Bounds on the magnetization curve of the spin-3/2 Heisenberg antiferromagnet on the J₁–J₂ diamond lattice, J = (1, 1)

Spins 3/2 sit on the infinite J₁–J₂ diamond lattice. Its 3D cell has two sites (A1, A2), and A2(1,0,0) is A2 shifted by (1,0,0) cells. Each cell's 16 bonds form two symmetry classes:
class 1, J₁ = 1: A1–A2, A1–A2(1,0,0), A1–A2(0,1,0), A1–A2(0,0,−1) (first neighbours, making a connected net)
class 2, J₂ = 1: A1–A1(1,0,0), A1–A1(0,1,0), A1–A1(0,0,1), A1–A1(1,−1,0), A1–A1(1,0,1), A1–A1(0,1,1), A2–A2(1,0,0), A2–A2(0,1,0), A2–A2(0,0,1), A2–A2(1,−1,0), A2–A2(1,0,1), A2–A2(0,1,1) (second neighbours, making separate nets)
H = Σ J Sᵢ·Sⱼ − h Σ Sᶻᵢ counts each bond once, with ħ = 1. Bound the ground-state energy per site e at every h ≥ 0, and the field h* at which all spins become polarized.

Decimal bounds and ranges are rounded outwards (lower ends down, upper ends up), the cone's coefficient of sin²θ up and its highest h down. Gaps and the trial energy's size come from the rounded bounds.

Let c₁, c₂ be the mean of ⟨S·S⟩ over each class, and m that of ⟨Sᶻ⟩. Then e = 2c₁ + 6c₂ − hm. A piece with total spin T has Tᶻ ≤ T, so any rising line under its levels, plotted against T, is an operator inequality in Tᶻ. Averaged over the piece's symmetry copies, it holds for these means in any state. S₁, S₂, … are a piece's spins as listed, and a sum of spins shares its letter with its quantum number.

The bond A1–A2 has levels −15/4, −11/4, −3/4, 9/4 at T = 0, 1, 2, 3, so c₁ ≥ max[−15/4, 2m − 15/4, 4m − 19/4, 6m − 27/4].
The bond A1–A1(1,0,0) likewise gives c₂ ≥ max[−15/4, 2m − 15/4, 4m − 19/4, 6m − 27/4].
(a) On the 5-site simplex {A1, A2, A1(−1,0,0), A1(0,−1,0), A1(0,0,1)}, T = S₁+…+S₅ gives (the sum of all pairs' products among S₁, S₂, S₃, S₄, S₅) = (1/2)T(T+1) − 75/8. Its lowest level for each T is −9, −15/2, −5, −3/2, 3, 17/2, 15, 45/2 at T = 1/2, 3/2, 5/2, 7/2, 9/2, 11/2, 13/2, 15/2, and Tᶻ averages to 5m. So
  4c₁ + 6c₂ ≥ max[−9, (15/2)m − 39/4, (25/2)m − 45/4, (35/2)m − 55/4, (45/2)m − 69/4, (55/2)m − 87/4, (65/2)m − 109/4, (75/2)m − 135/4].
(b) On the tetrahedron {A1, A1(1,0,0), A1(1,−1,0), A1(1,0,1)}, T = S₁+S₂+S₃+S₄ gives S₁·S₂ + S₁·S₃ + S₁·S₄ + S₂·S₃ + S₂·S₄ + S₃·S₄ = (1/2)T(T+1) − 15/2. Its lowest level for each T is −15/2, −13/2, −9/2, −3/2, 5/2, 15/2, 27/2 at T = 0, 1, 2, 3, 4, 5, 6, and Tᶻ averages to 4m. So
  6c₂ ≥ max[−15/2, 4m − 15/2, 8m − 17/2, 12m − 21/2, 16m − 27/2, 20m − 35/2, 24m − 45/2].

Minimizing e under these, with c₁ ≤ 9/4, c₂ ≤ 9/4 and |m| ≤ 3/2, gives a broken line:
h | optimal c₁, c₂ | optimal m | e ≥
0 to 2 | −3/8, −5/4 | 0 | −33/4
2 to 23/4 | −19/40, −71/60 | 1/10 | −161/20 − (1/10)h
23/4 to 31/4 | −11/32, −13/12 | 1/4 | −115/16 − (1/4)h
31/4 to 41/4 | −7/20, −61/60 | 3/10 | −34/5 − (3/10)h
41/4 to 59/4 | −1/8, −3/4 | 1/2 | −19/4 − (1/2)h
59/4 to 69/4 | 3/20, −7/20 | 7/10 | −9/5 − (7/10)h
69/4 to 77/4 | 9/32, −1/4 | 3/4 | −15/16 − (3/4)h
77/4 to 87/4 | 21/40, 3/20 | 9/10 | 39/20 − (9/10)h
87/4 to 95/4 | 13/16, 5/12 | 1 | 33/8 − h
95/4 to 105/4 | 1, 3/4 | 11/10 | 13/2 − (11/10)h
105/4 to 113/4 | 47/32, 5/4 | 5/4 | 167/16 − (5/4)h
113/4 to 123/4 | 63/40, 29/20 | 13/10 | 237/20 − (13/10)h
above 123/4 | 9/4, 9/4 | 3/2 | 18 − (3/2)h
As e is concave in h, and its slope is at least −3/2, only the corners need proof, each by a positive combination of the inequalities. For example:
  h = 0: e = (2c₁ + 3c₂) + 3c₂ ≥ −9/2 − 15/4 = −33/4
  h = 69/4: e = (1/4)(8c₁ + 12c₂ − 45m) + 3(c₂ − 2m) ≥ −69/8 − 21/4 = −111/8
  h = 123/4: e = (1/4)(8c₁ + 12c₂ − 75m) + 3(c₂ − 4m) ≥ −135/8 − 45/4 = −225/8

Trial states give upper bounds. In the cone state the spins have azimuth 0° at A1, 0° at A2, advancing by 255°, 105° and 180° per cell along the axes, and one polar angle θ. So e ≤ −4.7809 sin²θ + 18 cos²θ − (3/2)h cos θ, which is least at cos θ ≈ 0.03292 h, up to 1.
State 1 has all spins up: c₁ = 9/4, c₂ = 9/4 and m = 3/2, so e ≤ 18 − (3/2)h.

The pieces are added one at a time below. Gaps are relative to 4.780, the size of the trial energy at h = 0. The last column is what the inequalities allow once e is at most the trial energy, before that is rounded.
h | e ≥ from bonds | with (a) | with (b) | e ≤ | gap | m over its saturated value
0 | −30.000 | −13.500 | −8.250 | −4.780 (cone) | 73% | ≤ 0.34
5 | −30.000 | −14.000 | −8.550 | −5.398 (cone) | 66% | ≤ 0.46
10 | −30.000 | −15.000 | −9.800 | −7.250 (cone) | 53% | ≤ 0.59
15 | −30.000 | −17.000 | −12.300 | −10.336 (cone) | 41% | 0.12 to 0.71
20 | −32.000 | −20.000 | −16.050 | −14.657 (cone) | 29% | 0.32 to 0.83
25 | −34.500 | −24.000 | −21.000 | −20.213 (cone) | 16% | 0.56 to 0.92
30 | −37.000 | −29.000 | −27.150 | −27.003 (cone) | 3.1% | 0.82 to 1.00

Above h = 123/4 the lower bound equals the polarized state's energy, so h* ≤ 123/4. The cone is lower than that state up to h = 30.374. So 30.374 ≤ h* ≤ 30.750.